The best shape of cluster for the mass-imbalanced Hubbard model on the honeycomb bilayer at n = 1

Spin-½ electrons move on an infinite two-dimensional lattice with sites A, B, C and D in each cell. Each cell's bonds, with the far end's cell offset in brackets, are of two types:
  α: A–B, C–D, B–A(1,0), D–C(1,0), B–A(0,1), D–C(0,1), with t↑ = 1, t↓ = 0.5
  β (between the layers): A–C, B–D, with t↑ = 0.7, t↓ = 0.35
Each site has four bonds.

  H = Σ_bonds [−t↑ T↑_ij − t↓ T↓_ij] + Σ_sites (U/2) q_i²,

with T↑_ij = c†_i↑ c_j↑ + h.c., T↓_ij = c†_i↓ c_j↓ + h.c. and q_i = n_i − 1. Here U = 5. There is n = 1 electron per site, with any magnetization, and e is the ground-state energy per site.

Which of these clusters of five sites gives the highest lower bound on e? Sites are named by position, so B10 is site B of cell (1,0).
  (a) A00 B00 C00 A01 C01
  (b) A01 B01 C01 B10 A11
  (c) A01 B01 D01 D10 C11
  (d) A01 B01 D01 B10 A11
  (e) A00 B00 C00 A01 A10
  (f) A00 B00 D00 A01 C10
  (g) A00 B00 D00 A01 A10
  (h) A00 B00 C00 D00 A01

Bounds are rounded outwards (lower ones down, upper ones up). Gaps come from the printed numbers.

Averaging a ground state over the lattice's symmetries keeps its energy and gives equivalent terms equal means. All sites are equivalent. So if a cluster operator h has the same total coefficient, for each type of term, as one cell of H − μ Σ q_i, then 4e = ⟨h⟩, which is at least the lowest level λ of h over all sectors of particle number and Sᶻ. Each bound has its own best μ, and a cluster's means refer to a mixture of the lowest states of h with the right density. A cell has six α bonds and two β bonds, so with the sites numbered as listed, equal weights are:
cluster | bonds | shape | weight of a bond (α, β) | of a site
(a) | α 12 24, β 13 45 | path | 3, 1 | 4/5
(b) | α 12 25 45, β 13 | path | 2, 2 | 4/5
(c) | α 12 35 45, β 23 | path | 2, 2 | 4/5
(d) | α 12 25 45, β 23 | tree | 2, 2 | 4/5
(e) | α 12 24 25, β 13 | tree | 2, 2 | 4/5
(f) | α 12 24 35, β 23 | tree | 2, 2 | 4/5
(g) | α 12 24 25, β 23 | star | 2, 2 | 4/5
(h) | α 12 25 34, β 13 24 | 4-ring, one dangling site | 2, 1 | 4/5

Upper bounds come from trial states. Uncorrelated sites, filled at random so as to minimize just the on-site terms, have energy 0. A Hartree–Fock state (local spins up to 0.43, hardly any net spin, densities that differ by up to 0.10 on equivalent sites) gives e ≤ −0.3858. Separate strips holding 7/8 of the bonds, in matrix-product states of bond dimension 120, give e ≤ −0.3693. A gap is the distance from a lower bound to −0.3858, relative to the energy 0.3858 gained over the uncorrelated sites.

Each bound is at its best μ. N lists the particle numbers in one optimal mixture, with uncertified probabilities.
cluster | equal weights | optimized weights | gap | N | seconds
(a) | −1.1517 | −0.9445 | 145% | 5 | 0.3
(b) | −1.0375 | −0.9287 | 141% | 4 (0.01), 5 (0.98), 6 (0.01) | 0.3
(c) | −1.0735 | −0.9541 | 147% | 4 (0.024), 5 (0.952), 6 (0.024) | 0.3
(d) | −1.0207 | −0.8018 | 108% | 4 (0.007), 5 (0.987), 6 (0.006) | 0.4
(e) | −0.9621 | −0.8266 | 114% | 5 | 0.2
(f) | −1.0586 | −0.8270 | 114% | 4 (0.033), 5 (0.934), 6 (0.033) | 0.3
(g) | −0.8555 | −0.6225 | 61% | 4 (0.037), 5 (0.926), 6 (0.037) | 0.2
(h) | −1.0154 | −0.8166 | 112% | 4 (0.006), 5 (0.988), 6 (0.006) | 0.7

Cluster (g) is best either way. More bonds do not settle it: (h) has 5, against 4 in (g). Reweighting helps (g) most, by 0.2330.

The weights of (c), at μ = 0, round to
  h = −0.3 T↓_12 − 1.59 T↓_35 − 1.11 T↓_45 − 0.7 T↓_23 − 0.64 T↑_12 − 3.17 T↑_35 − 2.19 T↑_45 − 1.4 T↑_23 − 0.09 q_1² + 1.51 q_2² + 2.88 q_3² + 0.39 q_4² + 5.31 q_5².
With 0, 1, 2, … electrons the lowest levels are about 10.00, 1.98, −1.39, −3.20, −3.818, −3.816, −3.818, −3.20, −1.39, 1.98, 10.00. The proved minimum gives e ≥ −3.8180/4 = −0.9545. A separate certificate, not shown, has less rounded coefficients, and its own minimum over all particle numbers gives −0.9541.

The weights of (d), at μ = 0, round to
  h = −1.24 T↓_12 − 1.47 T↓_25 − 0.29 T↓_45 − 0.7 T↓_23 − 2.53 T↑_12 − 3 T↑_25 − 0.47 T↑_45 − 1.4 T↑_23 + 0.63 q_1² + 7.17 q_2² − 0.05 q_3² + 0.1 q_4² + 2.15 q_5².
The levels are about 10.00, 0.64, −2.20, −2.99, −3.208, −3.207, −3.208, −2.99, −2.20, 0.64, 10.00. The proved minimum gives e ≥ −3.2083/4 ≥ −0.8021. A separate certificate with less rounded coefficients gives −0.8018.

For (g), at μ = 0, h is the sum over rows of the coefficient times the average of the operators.
operators | equal share | mean at equal shares (uncertified) | optimized coefficient, rounded
q_i², total 10:
  q_1², q_4², q_5² | 3/5 | 0.14 | 0.84
  q_2² | 1/5 | 0.34 | 9.19
  q_3² | 1/5 | 0.06 | −0.03
The terms that leave no choice add −6(T↑_12 + T↑_24 + T↑_25)/3 − 3(T↓_12 + T↓_24 + T↓_25)/3 − 1.4 T↑_23 − 0.7 T↓_23.
The levels are about 10.00, −0.54, −2.07, −2.29, −2.487, −2.490, −2.487, −2.29, −2.07, −0.54, 10.00. The proved minimum gives e ≥ −2.4899/4 ≥ −0.6225. Equal weights let ⟨q_2²⟩ exceed ⟨q_3²⟩ by 0.28, and the optimum brings both to about 0.18.

The gap 0.2367 of (g) splits among the terms of H by the difference of their uncertified means:
term | coefficient per site | mean in the bound | in the best trial state | part of the gap
T↑_ij on α bonds | −1.5 | 0.4073 | 0.3045 | 0.1542
T↓_ij on α bonds | −0.75 | 0.4039 | 0.2103 | 0.1452
T↑_ij on β bonds | −0.35 | 0.3000 | 0.1789 | 0.0424
T↓_ij on β bonds | −0.175 | 0.3073 | 0.1368 | 0.0298
q_i² | 2.5 | 0.1801 | 0.1261 | −0.1350
These approximate parts add up to 0.2366.

Two shapes can share H, each adding its own λ. Pairing (g) with (a), (b), (c), (d), (e), (f) or (h) gains nothing at this precision.

Result: −0.6225 ≤ e ≤ −0.3858, a gap of 61%. The lower bound comes from cluster (g), as worked above.

With U tripled, the optimized bounds become (a) −0.3697, (b) −0.3650, (c) −0.3735, (d) −0.2893, (e) −0.2969, (f) −0.3078, (g) −0.2104 and (h) −0.3047, so the lead is unchanged.